Mean inverse distances in the exact ground state of masses 4/3, 1 and ∞ and charges −1, −1 and 3

In the 3D continuum (ħ = 1), three particles with masses 4/3, 1 and ∞ and charges −1, −1 and 3 have
H = 3p₁²/8 + p₂²/2 + 1/r₁₂ − 3/r₁₃ − 3/r₂₃.
E is the bottom of the spectrum, with particle 3 fixed. Bound ⟨1/r₁₂⟩ and ⟨1/r₂₃⟩ in the ground state.

Final and intermediate bounds are rounded outwards (lower ones down, upper ones up), with their coefficients rounded in the safe direction and ⟨r₁₂⟩ up. Percentages come from the printed numbers.

1. A trial state. Any state's mean energy bounds E from above. Put r₁₂ = x + y, r₁₃ = x + z, r₂₃ = y + z, with volume r₁₂r₁₃r₂₃ dx dy dz. For the weight exp(−αx − βy − γz), let Π = αβγ. In units of 1/Π³, the overlap (the integral of 1) is 2(α + β + γ)(αβ + αγ + βγ) − 4Π, and the integral of 1/r₁₂ is 2α²β² + (α + β + γ)Π. By parts, ψ = e^(−F) has ⟨p²⟩ = ⟨∇²F⟩/2. Take ψ = exp(r₁₂/2 − 9r₁₃/2 − 7r₂₃/2).
ψ² has (α, β, γ) = (8, 6, 16), Π = 768 and overlap 2·30·272 − 4·768 = 13248. 1/r₁₂ gives 2·48² + 23040 = 27648, 1/r₁₃ gives 2·128² + 23040 = 55808 and 1/r₂₃ gives 2·96² + 23040 = 41472.
Then p₁² gives −(1/2)·27648 + (9/2)·55808 = 237312 and p₂² gives −(1/2)·27648 + (7/2)·41472 = 131328. The kinetic energy is (3/8)·237312 + (1/2)·131328 = 154656 and the net attraction is −27648 + 3·55808 + 3·41472 = 264192.
Multiplying the exponents by λ gives ⟨H⟩ ≤ 11.674λ² − 19.942λ. At λ ≈ 0.8541, E ≤ −19.942²/(4·11.674) ≤ −8.516. That's below the threshold −6, so a ground state exists.

2. Bazley's bound. Without 1/r₁₂ the ground state is exp(−4r₁₃ − 3r₂₃), at −6 − 9/2 = −21/2, and the next level is 27/8 higher. The bare ground state has ⟨r₁₂⟩ = 3/8 + 3/6 − (3·4² + 7·4·3 + 3·3²)/(2·7³) ≤ 0.6433, so by Cauchy–Schwarz 1/r₁₂ is at least 1/0.6433 times its projector. That lifts this one state and leaves the next level where it is.
E ≥ −21/2 + min(1/0.6433, 27/8) ≥ −8.946.

3. Varying the repulsion. The ground state is a trial state for H + s/r₁₂, so a lower bound L on that gives s⟨1/r₁₂⟩ ≥ L + 8.516.
s = −1: L = −21/2 = −10.5, so ⟨1/r₁₂⟩ ≤ 1.99.
s = −0.5: L = −21/2 + min((1/2)/0.6433, 27/8) ≥ −9.723, so ⟨1/r₁₂⟩ ≤ 2.42.
s = 0.6: L = −21/2 + min(1.6/0.6433, 27/8) ≥ −8.013, so ⟨1/r₁₂⟩ ≥ 0.838.
s = 1.1: L = −21/2 + min(2.1/0.6433, 27/8) ≥ −7.236, so ⟨1/r₁₂⟩ ≥ 1.16.
s = 2.2: L = −21/2 + min(3.2/0.6433, 27/8) = −7.125, so ⟨1/r₁₂⟩ ≥ 0.632.

4. Varying particle 2's attraction. The same works for H + s/r₂₃. For 1s exponents a and b, ⟨r₁₂⟩ = 3/(2a) + 3/(2b) − (3a² + 7ab + 3b²)/(2(a + b)³).
s = −2: the exponent becomes 5 and ⟨r₁₂⟩ ≤ 0.4947; L = −6 − 5²/2 + min(1/0.4947, 4.5) ≥ −16.479, so ⟨1/r₂₃⟩ ≤ 3.99.
s = −0.9: the exponent becomes 3.9 and ⟨r₁₂⟩ ≤ 0.5540; L = −6 − 3.9²/2 + min(1/0.5540, 4.5) ≥ −11.800, so ⟨1/r₂₃⟩ ≤ 3.65.
s = 0.9: the exponent becomes 2.1 and ⟨r₁₂⟩ ≤ 0.8249; L = −6 − 2.1²/2 + min(1/0.8249, 1.65375) ≥ −6.993, so ⟨1/r₂₃⟩ ≥ 1.69.

5. The virial theorem. The kinetic energy is T = −E ≥ 8.516, and dilating the bare bound −21/2 limits the attraction to 2√((21/2)T). The repulsion is the attraction less 2T, and that limit falls for T > 21/8, so ⟨1/r₁₂⟩ ≤ 2(√((21/2)·8.516) − 8.516) ≤ 1.89.

Result: 1.16 ≤ ⟨1/r₁₂⟩ ≤ 1.89 and 1.69 ≤ ⟨1/r₂₃⟩ ≤ 3.65. The trial state has 1.78 and 2.67, and the widths are 41.0% and 73.4% of those, against 5.0% for the energy. A large basis gives 1.76 and 2.54 (uncertified).

Second case. Three particles with masses 4/3, 1 and ∞ and charges −3/4, −1 and 3 have
H = 3p₁²/8 + p₂²/2 + 3/(4r₁₂) − 9/(4r₁₃) − 3/r₂₃.

1. A trial state. Take ψ = exp(r₁₂/2 − 4r₁₃ − 4r₂₃).
ψ² has (α, β, γ) = (7, 7, 16), Π = 784 and overlap 2·30·273 − 4·784 = 13244. 1/r₁₂ gives 2·49² + 23520 = 28322, 1/r₁₃ gives 2·112² + 23520 = 48608 and 1/r₂₃ gives 2·112² + 23520 = 48608.
Then p₁² gives −(1/2)·28322 + 4·48608 = 180271 and p₂² gives −(1/2)·28322 + 4·48608 = 180271. The kinetic energy is (3/8)·180271 + (1/2)·180271 = 1261897/8 and the net attraction is −(3/4)·28322 + (9/4)·48608 + 3·48608 = 467901/2.
Multiplying the exponents by λ gives ⟨H⟩ ≤ 11.911λ² − 17.664λ. At λ ≈ 0.7415, E ≤ −17.664²/(4·11.911) ≤ −6.548. That's below the threshold −9/2, so a ground state exists.

2. Bazley's bound. Without 3/(4r₁₂) the ground state is exp(−3r₁₃ − 3r₂₃), at −27/8 − 9/2 = −63/8, and the next level is 81/32 higher. The bare ground state has ⟨r₁₂⟩ = 35/(16·3) = 35/48, so by Cauchy–Schwarz 3/(4r₁₂) is at least (3/4)/(35/48) times its projector.
E ≥ −63/8 + min((3/4)/(35/48), 81/32) = −1917/280 ≥ −6.847.

3. Varying the repulsion. The ground state is a trial state for H + s/r₁₂, so a lower bound L on that gives s⟨1/r₁₂⟩ ≥ L + 6.548.
s = −0.75: L = −63/8 = −7.875, so ⟨1/r₁₂⟩ ≤ 1.77.
s = −0.375: L = −63/8 + min((3/8)/0.7292, 81/32) ≥ −7.361, so ⟨1/r₁₂⟩ ≤ 2.17.
s = 0.55: L = −63/8 + min(1.3/0.7292, 81/32) ≥ −6.093, so ⟨1/r₁₂⟩ ≥ 0.827.
s = 1.05: L = −63/8 + min(1.8/0.7292, 81/32) ≥ −5.407, so ⟨1/r₁₂⟩ ≥ 1.08.
s = 1.95: L = −63/8 + min(2.7/0.7292, 81/32) ≥ −5.344, so ⟨1/r₁₂⟩ ≥ 0.617.

4. Varying particle 2's attraction. The same works for H + s/r₂₃.
s = −2: the exponent becomes 5 and ⟨r₁₂⟩ ≤ 0.5979; L = −27/8 − 5²/2 + min((3/4)/0.5979, 2.53125) ≥ −14.621, so ⟨1/r₂₃⟩ ≤ 4.04.
s = −0.8: the exponent becomes 3.8 and ⟨r₁₂⟩ ≤ 0.6561; L = −27/8 − 3.8²/2 + min((3/4)/0.6561, 2.53125) ≥ −9.452, so ⟨1/r₂₃⟩ ≤ 3.63.
s = 0.8: the exponent becomes 2.2 and ⟨r₁₂⟩ ≤ 0.8699; L = −27/8 − 2.2²/2 + min((3/4)/0.8699, 1.815) ≥ −4.933, so ⟨1/r₂₃⟩ ≥ 2.01.
s = 2: the exponent becomes 1 and ⟨r₁₂⟩ ≤ 1.602; L = −27/8 − 1²/2 + min((3/4)/1.602, 0.375) = −3.5, so ⟨1/r₂₃⟩ ≥ 1.52.

5. The virial theorem. The kinetic energy is T = −E ≥ 6.548, and dilating the bare bound −63/8 limits the attraction to 2√((63/8)T). The repulsion is the attraction less 2T, and that limit falls for T > 63/32, so ⟨1/r₁₂⟩ ≤ 2(√((63/8)·6.548) − 6.548)/(3/4) ≤ 1.69.

Result: 1.08 ≤ ⟨1/r₁₂⟩ ≤ 1.69 and 2.01 ≤ ⟨1/r₂₃⟩ ≤ 3.63. The trial state has 1.59 and 2.72, and the widths are 38.4% and 59.6% of those, against 4.6% for the energy. A large basis gives 1.60 and 2.78 (uncertified).

Third case. Three particles with masses 4/3, 1 and ∞ and charges −3/2, −1 and 3 have
H = 3p₁²/8 + p₂²/2 + 3/(2r₁₂) − 9/(2r₁₃) − 3/r₂₃.

1. A trial state. Take ψ = exp(r₁₂/2 − 6r₁₃ − 5r₂₃/2).
ψ² has (α, β, γ) = (11, 4, 17), Π = 748 and overlap 2·32·299 − 4·748 = 16144. 1/r₁₂ gives 2·44² + 23936 = 27808, 1/r₁₃ gives 2·187² + 23936 = 93874 and 1/r₂₃ gives 2·68² + 23936 = 33184.
Then p₁² gives −(1/2)·27808 + 6·93874 = 549340 and p₂² gives −(1/2)·27808 + (5/2)·33184 = 69056. The kinetic energy is (3/8)·549340 + (1/2)·69056 = 481061/2 and the net attraction is −(3/2)·27808 + (9/2)·93874 + 3·33184 = 480273.
Multiplying the exponents by λ gives ⟨H⟩ ≤ 14.8991λ² − 29.7493λ. At λ ≈ 0.9984, E ≤ −29.7493²/(4·14.8991) ≤ −14.850. That's below the threshold −27/2, so a ground state exists.

2. Bazley's bound. Without 3/(2r₁₂) the ground state is exp(−6r₁₃ − 3r₂₃), at −27/2 − 9/2 = −18, and the next level is 27/8 higher. The bare ground state has ⟨r₁₂⟩ = 3/12 + 3/6 − (3·6² + 7·6·3 + 3·3²)/(2·9³) = 185/324, so by Cauchy–Schwarz 3/(2r₁₂) is at least (3/2)/(185/324) times its projector.
E ≥ −18 + min((3/2)/(185/324), 27/8) = −2844/185 ≥ −15.373.

3. Varying the repulsion. The ground state is a trial state for H + s/r₁₂, so a lower bound L on that gives s⟨1/r₁₂⟩ ≥ L + 14.850.
s = −1.5: L = −18, so ⟨1/r₁₂⟩ ≤ 2.1.
s = −0.75: L = −18 + min((3/4)/0.5710, 27/8) ≥ −16.687, so ⟨1/r₁₂⟩ ≤ 2.45.
s = 0.2: L = −18 + min(1.7/0.5710, 27/8) ≥ −15.023, so ⟨1/r₁₂⟩ ≥ −0.865.
s = 0.4: L = −18 + min(1.9/0.5710, 27/8) ≥ −14.673, so ⟨1/r₁₂⟩ ≥ 0.442.
s = 1.3: L = −18 + min(2.8/0.5710, 27/8) = −14.625, so ⟨1/r₁₂⟩ ≥ 0.173.

4. Varying particle 2's attraction. The same works for H + s/r₂₃.
s = −2: the exponent becomes 5 and ⟨r₁₂⟩ ≤ 0.4024; L = −27/2 − 5²/2 + min((3/2)/0.4024, 9.375) ≥ −22.273, so ⟨1/r₂₃⟩ ≤ 3.72.
s = −1: the exponent becomes 4 and ⟨r₁₂⟩ ≤ 0.463; L = −27/2 − 4²/2 + min((3/2)/0.463, 6) ≥ −18.261, so ⟨1/r₂₃⟩ ≤ 3.42.
s = 1: the exponent becomes 2 and ⟨r₁₂⟩ ≤ 0.8008; L = −27/2 − 2²/2 + min((3/2)/0.8008, 1.5) = −14, so ⟨1/r₂₃⟩ ≥ 0.85.

5. The virial theorem. The kinetic energy is T = −E ≥ 14.850, and dilating the bare bound −18 limits the attraction to 2√(18T). The repulsion is the attraction less 2T, and that limit falls for T > 9/2, so ⟨1/r₁₂⟩ ≤ 2(√(18·14.850) − 14.850)/(3/2) ≤ 2.00.

Result: 0.442 ≤ ⟨1/r₁₂⟩ ≤ 2.00 and 0.85 ≤ ⟨1/r₂₃⟩ ≤ 3.42. The trial state has 1.72 and 2.05, and the widths are 90.6% and 125% of those, against 3.5% for the energy. A large basis gives 1.64 and 1.93 (uncertified).